The lowest band of a two-dimensional electron in a reversing magnetic field

H = −∂²/∂x² + (−i∂/∂y − A(x))² + V(x) acts in the continuum plane. The field B = A′ is −1 for x < 0, 0 for 0 < x < 1, 0 for 1 < x < 2 and 1 for x > 2, and A(0) = 0. V is 0.5 for 1 < x < 2, and otherwise 0. Enclose E, the bottom of the spectrum.

Bounds are rounded outwards (lower ones down, upper ones up), and the least values of G and the parabolas' minima are rounded down. Gaps come from the printed numbers.

Here A = −x, 0, 0 and x − 2 in turn. For ψ = e^(iky)f(x), the potential for f is (A − k)² + V, with lowest level E(k). The commutator of the two velocities gives H ≥ B + V ≥ −1. Dropping the field altogether gives 0.

From above, take f = 8 + 2x − x² on −2 < x < 4, and 0 elsewhere.
x | ∫f² | ∫f′² | ∫Af² | ∫A²f²
−2 to 0 | 272/5 | 104/3 | 464/15 | 2816/105
0 to 1 | 376/5 | 4/3 | 0 | 0
1 to 2 | 376/5 | 4/3 | 0 | 0
2 to 4 | 272/5 | 104/3 | 464/15 | 2816/105
The best k is ⟨A⟩ ≈ 0.2387, with energy 0.2778 + 0.2069 − 0.0570 + 0.1451 (the last from V), so E ≤ 0.573.

At k = 0.2, for any continuous F, expanding ∫(f′ + Ff)² ≥ 0 bounds E(k) by the least of G = F′ − F² + (A − 0.2)² + V.
x | F | G | least
below −1 | −0.1 + 0.9x | 0.93 + 0.58x + 0.19x² | 0.487
−1 to −0.75 | −0.16 + 0.84x | 0.8544 + 0.6688x + 0.2944x² | 0.480
−0.75 to −0.5 | −0.19 + 0.8x | 0.8039 + 0.704x + 0.36x² | 0.478
−0.5 to −0.25 | −0.23 + 0.72x | 0.7071 + 0.7312x + 0.4816x² | 0.461
−0.25 to 0 | −0.25 + 0.64x | 0.6175 + 0.72x + 0.5904x² | 0.474
0 to 0.25 | −0.25 + 0.52x | 0.4975 + 0.26x − 0.2704x² | 0.497
0.25 to 0.5 | −0.23 + 0.44x | 0.4271 + 0.2024x − 0.1936x² | 0.465
0.5 to 0.75 | −0.23 + 0.44x | 0.4271 + 0.2024x − 0.1936x² | 0.470
0.75 to 1 | −0.26 + 0.48x | 0.4524 + 0.2496x − 0.2304x² | 0.471
1 to 1.25 | 0.22 | 0.4916 | 0.491
1.25 to 1.5 | 0.22 | 0.4916 | 0.491
1.5 to 1.75 | 0.22 | 0.4916 | 0.491
1.75 to 2 | 0.22 | 0.4916 | 0.491
2 to 2.25 | −0.98 + 0.6x | 4.4796 − 3.224x + 0.64x² | 0.465
2.25 to 2.5 | −1.16 + 0.68x | 4.1744 − 2.8224x + 0.5376x² | 0.478
2.5 to 2.75 | −1.16 + 0.68x | 4.1744 − 2.8224x + 0.5376x² | 0.470
2.75 to 3 | −1.16 + 0.68x | 4.1744 − 2.8224x + 0.5376x² | 0.478
above 3 | −1.82 + 0.9x | 2.4276 − 1.124x + 0.19x² | 0.765
So E(0.2) ≥ 0.461, against an uncertified estimate of 0.508.

Outside −2.5 ≤ k ≤ 2.5, |A − k| ≥ 2.5 for 0 ≤ x ≤ 2. Any zero of A − k then has 2.5 magnetic lengths of uniform field on each side. Cut out with Neumann ends, that oscillator starts above 0.98|B|, and the potential is higher everywhere else, so E(k) ≥ 0.98. In between, E(k) − k² is a minimum of functions linear in k, so it's concave and lies above its chords. Fine step potentials bound E(k) at each node:
k | E(k) ≥ | parabola below E back to the last node (rounded) | its minimum
−2.5 | 7.212 | – | –
−0.3 | 0.726 | k² − 0.1482k + 0.5915 | 0.726 at −0.3
0.2 | 0.507 | k² − 0.3380k + 0.5346 | 0.506 at 0.17
0.4 | 0.529 | k² − 0.4900k + 0.5650 | 0.504 at 0.25
1 | 0.806 | k² − 0.9383k + 0.7443 | 0.524 at 0.47
1.7 | 0.985 | k² − 2.4443k + 2.2503 | 0.756 at 1.22
2.5 | 0.999 | k² − 4.1825k + 5.2053 | 0.831 at 2.09
The weakest stretch, 0.2 to 0.4, gives E ≥ 0.504.

Finite elements at k = 0.223 give E ≤ 0.507385. Adding nodes where the bound is weakest, with each E(k) bounded to five places:
nodes | weakest k | lower | gap/max abs(B) | seconds
2 | 0.62 | −2.6 | 3.1 | 0.9
4 | 1.69 | 0.33 | 0.18 | 2
7 | 0.25 | 0.5056 | 0.0018 | 2
10 | 0.23 | 0.507325 | 6.0e-5 | 3
With 10 nodes, the parabolas stay above the unrounded upper bound outside [0.2, 0.25], so any minimizing k lies there.

At k = 0.223, ⟨x⟩ ≈ 0.80, ⟨(A − k)²⟩ ≈ 0.149 and E″ ≈ 1.5, and the regions hold 0.2475, 0.3424, 0.2542 and 0.1559 of the state (uncertified). The band dips at least 0.492 below the bulk Landau level 1.